A moment bootstrap for the infinite-U Hubbard model on the square lattice of coupled ladders at n = 1/4

Spin-½ electrons move on an infinite two-dimensional lattice with sites A and B in each cell, and the operators c are projected so that no site is doubly occupied. Each cell's bonds, with the far end's cell offset in brackets, are of three types:
  α (in ladders): A–B, with t = 1
  β (in ladders): A–A(0,1), B–B(0,1), with t = 1
  γ (between ladders): B–A(1,0), with t = 0.7
Each site has four bonds.

  H = −Σ_bonds t T_ij,

with T_ij = Σ_σ (c†_iσ c_jσ + h.c.) and n_i = n_i↑ + n_i↓. There are n = 1/4 electrons per site, or 1/2 per cell, and e is the ground-state energy per site. Which families of operators raise the lower bound on e most?

Bounds on e are rounded outwards (lower ones down, upper ones up), and a tiny safety margin can shift even round values. Gaps and percentages come from the rounded bounds.

For any operators O_a, the matrix ⟨O_a† O_b⟩ is positive semidefinite. The expectation values (moments) of a ground state averaged over the symmetries of H obey this. So the least energy of all symmetric moments that do, and that have the given density, is a lower bound, which a sum of squares certifies. Sites are named by position, so B10 is site B of cell (1,0). The equation of motion
  [c↑(A11), H] = −0.7 c↑(B01) − [c↑(A10) + c↑(B11) + c↑(A12)] + 0.35 n(A11) c↑(B01) − 0.7(S(A11)·σ c(B01))↑ + 0.5 n(A11) [c↑(A10) + c↑(B11) + c↑(A12)] − (S(A11)·σ [c(A10) + c(B11) + c(A12)])↑
suggests which O to try, with S_i the spin at i and σ the Pauli matrices.

Positive density matrices on single bonds, kept throughout, give e ≥ −0.9251. At that optimum the amplitudes g = ⟨c†_i↑ c_j↑⟩ around a site have Σg² = 4 × 0.125² ≈ 0.063, within Pauli's limit ⟨n↑⟩(1 − ⟨n↑⟩) = 0.125 × 0.875 ≈ 0.109. Operators are taken from windows: those of radius 0 to 3, counted in bonds, around the sites B00 A10 hold 2, 8, 18 and 32 sites. Taking as O every c_i and c†_i in the largest window gives −0.7670. That optimum has Σg² = 0.110² + 2 × 0.106² + 0.087² ≈ 0.042. The site is empty, spin up or spin down with probabilities 0.750, 0.125 and 0.125, and Cauchy–Schwarz limits Σg² to 0.750 × 0.125 ≈ 0.094. With windows of radius 0, 1, 2 and 3 this bound is −0.9251, −0.8894, −0.7793 and −0.7670.

Upper bounds come from trial states. Uncorrelated sites, filled at random, have energy 0. A Fermi sea with one fixed spin direction on each site (a net spin of 0.12 per site) gives e ≤ −0.6134. Separate strips holding 7/8 of the bonds, in matrix-product states of bond dimension 120, give e ≤ −0.6374. A gap is the distance from a lower bound to −0.6374, relative to the energy 0.6374 gained over the uncorrelated sites.

Each round now tries every remaining family and keeps the best. One-site operators fill the window of radius 2, and the others that of radius 1, which has 9 bonds. Here a pair i, j is a bond; a triple i, j, k is any three connected sites; l is two bonds from i; ñ_i = n_i − 2/3. Adjoints and all spin components are included. The 5-site ρ is the density matrix of the sites A00 B00 A01 B01 A10. A ground state also has ⟨[H, O]⟩ = 0, which is tried for number-conserving O of low degree whose equation needs no new moments. Trials above a size limit were skipped. Each entry is the rise of the rounded lower bound, in percent of the distance 0.1296 from −0.7670 to the upper bound, and 0 stands for anything under 0.05.
family | new moments at first | round 1 | round 2 | round 3 | round 4
{n_i, S_i, c†_i c_j} | 138 | 0 | 1.4 | 0 | 0
c_i c_j | 24 | 0 | 0.2 | 0 | 0
ñ_i c_j | 118 | 7.9 | 2.9 | kept | kept
S_i c_j | 145 | 20.9 | kept | kept | kept
S_i S_j | 29 | 0 | 0 | 0 | 0
c†_i c_j c_k | 1023 | 14.3 | not tried | not tried | not tried
ñ_i ñ_j c_k | 495 | 0 | 1.9 | 3.6 | kept
c_i c_j c_k | 250 | 0 | 0 | 0.2 | 0.4
c†_i c_l | 71 | 0 | 0 | 0 | 0
5-site ρ | 528 | 0 | 2.8 | 1.0 | 1.2
⟨[H, O]⟩ = 0 | 0 | no equations | no equations | 0 | 0
Once S_i c_j is in, the gain from 5-site ρ grows from 0% to 2.8%. Once S_i c_j is in, the gain from ñ_i ñ_j c_k grows from 0% to 1.9%.

In the ladder each row adds to those above it. The last columns are some uncertified means at one optimum. Sums and limits use their unrounded values.
added | moments | largest matrix | seconds for this solve alone | lower bound | gap | T_ij on α | T_ij on β | T_ij on γ | S_i·S_j on β | S_i·S_j on γ | Σg² | its Cauchy–Schwarz limit
bonds only | 10 | 2 | <0.1 | −0.9251 | 45% | 0.500 | 0.500 | 0.500 | 0.000 | 0.000 | 0.063 | 0.094
c_i | 55 | 32 | <0.1 | −0.7670 | 20% | 0.442 | 0.425 | 0.346 | −0.006 | −0.013 | 0.042 | 0.094
S_i c_j | 200 | 50 | 0.1 | −0.7399 | 16% | 0.437 | 0.411 | 0.316 | 0.003 | 0.001 | 0.039 | 0.094
ñ_i c_j | 358 | 68 | 0.4 | −0.7361 | 15% | 0.437 | 0.410 | 0.306 | 0.002 | 0.001 | 0.039 | 0.094
ñ_i ñ_j c_k | 897 | 116 | 2 | −0.7314 | 15% | 0.430 | 0.407 | 0.312 | 0.001 | −0.001 | 0.038 | 0.094
5-site ρ | 1313 | 116 | 5 | −0.7298 | 14% | 0.429 | 0.407 | 0.308 | 0.001 | −0.004 | 0.038 | 0.094

From the bound −0.7298 after round 4, leaving out c_i costs 0.0931; S_i c_j costs 0.0142; ñ_i ñ_j c_k costs 0.0050; ñ_i c_j costs 0.0032; 5-site ρ costs 0.0016.

The gap 0.0924 of the best bound splits among the terms of H by the difference of their uncertified means:
term | coefficient per site | mean in the bound | in the best trial state | part of the gap
T_ij on α bonds | −0.5 | 0.429 | 0.424 | 0.003
T_ij on β bonds | −1 | 0.407 | 0.381 | 0.026
T_ij on γ bonds | −0.35 | 0.308 | 0.128 | 0.063

Result: −0.7298 ≤ e ≤ −0.6374, a gap of 14%. The best mean-field energy found, −0.6134, is too high by 0.0240 to 0.1164.